Shooting with a truncated series for a quartic potential in five dimensions

(a) A particle in five dimensions has H = −∇² + V with V = r⁴/10 (ħ²/2m = 1). E₀ is its lowest energy. Enclose E₀ with a few terms of a Taylor series.
(b) E₀ is its lowest energy with angular momentum ℓ = 3. The rest is as in (a).

Bounds are rounded outwards (lower ones down, upper ones up). Gaps and percentages come from the rounded numbers as printed.

(a) The ground state has no node, so work among radial states. Here ∇²ψ = ψ″ + 4ψ′/r, with weight r⁴.

Solve (H − E)Pφ = 0 by a series P = Σcₙrⁿ with c₀ = 1, and cut it off, leaving (H − E)Pφ = Rφ. If P > 0 and R ≥ 0, Barta's inequality gives E₀ ≥ E. If R ≤ 0 up to a first zero of P, then Pφ cut off there is a trial state, and E₀ ≤ E.

With E = 8/3 and φ = e^(−r²/2), n(n + 3)cₙ = (2n − 5/3)cₙ₋₂ − cₙ₋₄ + (1/10)cₙ₋₆. So c₂ = (7/3)/10 = 7/30 and c₄ = (133/90 − 1)/28 = 43/2520. Stopping there,
  P = 43r⁴/2520 + 7r²/30 + 1 > 0
  R = 43r⁸/25200 + 79r⁶/12600 + 65r⁴/1512 ≥ 0
so E₀ ≥ 8/3 > 2.66.

With E = 15/4 and φ = e^(−r²/2), n(n + 3)cₙ = (2n − 11/4)cₙ₋₂ − cₙ₋₄ + (1/10)cₙ₋₆. So c₂ = (5/4)/10 = 1/8 and c₄ = (21/32 − 1)/28 = −11/896. Stopping there,
  P(5) = 1 + 25/8 − 6875/896 < 0
  −R = 11r⁸/8960 − 111r⁶/4480 + 2483r⁴/17920 = (11/8960)r⁴(r² − 111/11)² + 2671r⁴/197120 ≥ 0 up to r = 5
so E₀ ≤ 15/4 = 3.75.

So 2.66 ≤ E₀ ≤ 3.75, a gap of 33% of the zero-point energy. Numerically (uncertified) E₀ ≈ 3.299. On the same scale the lower bound misses it by 19%, and the upper by 14%.

(b) Writing ψ = r³Yf(r), with Y a spherical harmonic, makes f a radial function in 11 dimensions, with ∇²f = f″ + 10f′/r and weight r¹⁰.

With E = 17/2 and φ = e^(−3r²/4), n(n + 9)cₙ = (3n + 2)cₙ₋₂ − (9/4)cₙ₋₄ + (1/10)cₙ₋₆. So c₂ = 8/22 = 4/11 and c₄ = (56/11 − 9/4)/52 = 125/2288. Stopping there,
  P = 125r⁴/2288 + 4r²/11 + 1 > 0
  R = 25r⁸/4576 − 3961r⁶/45760 + 1071r⁴/2860 = (25/4576)r⁴(r² − 8)² + 3r⁶/3520 + 71r⁴/2860 ≥ 0
so E₀ ≥ 17/2 = 8.5.

With E = 10 and φ = e^(−r²/2), n(n + 9)cₙ = (2n − 3)cₙ₋₂ − cₙ₋₄ + (1/10)cₙ₋₆. So c₂ = 1/22 and c₄ = (5/22 − 1)/52 = −17/1144. Stopping there,
  P(4) = 1 + 8/11 − 544/143 < 0
  −R = 17r⁸/11440 − 111r⁶/5720 + 453r⁴/5720 = (17/11440)r⁴(r² − 111/17)² + 237r⁴/14960 ≥ 0 up to r = 4
so E₀ ≤ 10.

So 8.50 ≤ E₀ ≤ 10.00, a gap of 17% of the height above the bottom of the well. Numerically (uncertified) E₀ ≈ 8.959. On the same scale the lower bound misses it by 5.1%, and the upper by 12%.